Closed-form bounds for an acyclic C₁₄H₁₆ non-Kekulé diradical in the Hubbard model

The molecule is C₁₄H₁₆, with the SMILES [CH2]C(=C)C=C(C([CH2])=C)C(=C)C=CC=C. Its 14 carbons, numbered in that order, have one π orbital each, and the 13 bonds are 1–2–3, 4–5–6–7, 9–10, 11–12–13–14, 2–4, 5–9, 6–8 and 9–11. The Hamiltonian is H = −t Σ hᵢⱼ + U Σ nᵢ↑nᵢ↓, where hᵢⱼ = Σσ (c†ᵢσ cⱼσ + h.c.) hops along a bond. Here t = 1 and U = 2.4, so energies are in units of t.

We bracket E₀, the lowest energy of this finite lattice model with 14 π electrons, from the bond graph and its spectrum. Working figures are rounded, while bounds come from interval arithmetic.

Bounds are rounded outwards (lower ones down, upper ones up), and working figures to the nearest. Gaps and percentages come from the printed bounds, and a percentage after “at least” is rounded down.

The graph is bipartite, with the seven atoms 1, 3, 4, 6, 9, 12 and 14 on one sublattice and seven on the other, so by Lieb's theorem the ground state has spin 0. Its adjacency matrix A has two zero eigenvalues, and the others are ±x, where y = x² solves y⁶ − 13y⁵ + 62y⁴ − 134y³ + 128y² − 43y + 4 = 0. So x = 2.2435, 1.7695, 1.6180, 1.2980, 0.6180 and 0.3881. Dropping the repulsion gives E₀ ≥ −2Σx ≥ −15.871.

At half filling the repulsion equals 1.2Σ(nᵢ − 1)². Give each atom all of its repulsion and half of each hop. Its d neighbours act as one orbital with hopping √d/2, so that star's lowest energy is 0.6 − √(0.36 + d). With six of degree 1, four of degree 2 and four of degree 3, E₀ ≥ −6×0.5662 − 4×0.9363 − 4×1.2331 = −12.0748.

Langer and Mattis's bound splits H − 8.4 by spin, into two copies of Tσ + 0.6Σsᵢ(nᵢσ − ½), where Tσ is one spin's hopping and sᵢ = 2nᵢ,−σ − 1 = ±1 is conserved. With s the diagonal matrix of those signs, each is at least −½tr√(A² + 0.36 − 0.6(As + sA)). Changing sign on one sublattice reverses only the last term, so by concavity it can be dropped:
E₀ ≥ 8.4 − tr√(A² + 0.36) ≈ 8.4 − 2(2.3223 + 1.8685 + 1.7257 + 1.4300 + 0.8614 + 0.7146) − 2×0.6 = −10.6450, and the certified bound is E₀ ≥ −10.645.

For upper bounds, let the two spins fill the negative levels of −A with opposite staggered potentials ±Δ. At Δ = 0.7, with ω = √(x² + Δ²), each eigenvalue ±x contributes −x²/ω to the hopping energy and Δ/ω to the total staggered moment.

x | eigenvalues | ω | x²/ω | Δ/ω
2.2435 | 2 | 2.350 | 2.142 | 0.298
1.7695 | 2 | 1.903 | 1.645 | 0.368
1.6180 | 2 | 1.763 | 1.485 | 0.397
1.2980 | 2 | 1.475 | 1.142 | 0.475
0.6180 | 2 | 0.934 | 0.409 | 0.749
0.3881 | 2 | 0.800 | 0.188 | 0.875
0.0000 | 2 | 0.700 | 0.000 | 1.000

The hopping energy is −14.022, and the moment per atom is m = 0.5946. Each atom's double occupancy is (1 − mᵢ²)/4, and uneven moments only lower the total, so this spin-density wave's repulsion is at most 8.4(1 − m²) ≈ 5.430, and E₀ ≤ −8.592. A self-consistent unrestricted determinant reaches −8.767, with |n↑ − n↓| = 0.77 (1, 3), 0.76 (7, 8), 0.72 (10), 0.66 (14), 0.55 (4), 0.51 (11), 0.49 (12), 0.45 (13), 0.43 (5), 0.38 (6, 9) and 0.37 (2) on the atoms in brackets.

A product of singlets puts the two-electron ground state on 2–3, 4–5, 6–8, 9–10, 11–12 and 13–14 (1.2 − √5.44 = −1.1324 each), and leaves one electron on each of atoms 1 and 7. The other seven bonds average to zero, so E₀ ≤ −6.794.

With the unrestricted determinant, −10.645 ≤ E₀ ≤ −8.767, a gap of 21% of that state's binding energy from separate atoms. A matrix-product state of bond dimension 200 reaches −9.754, so at least 52% of that gap is on the upper side. Redoing the closed-form constructions at other U gives:

U | E₀ ≥ | ≤ spin-density wave | ≤ product of singlets | gap to the best of these
0.5 | −14.473 | −14.167 | −10.593 | 2.2%
1 | −13.264 | −12.500 | −9.369 | 6.1%
2 | −11.300 | −9.550 | −7.416 | 18%
4 | −8.556 | −5.917 | −4.970 | 45%
8 | −5.527 | −3.170 | −2.832 | 74%
16 | −3.094 | −1.614 | −1.477 | 92%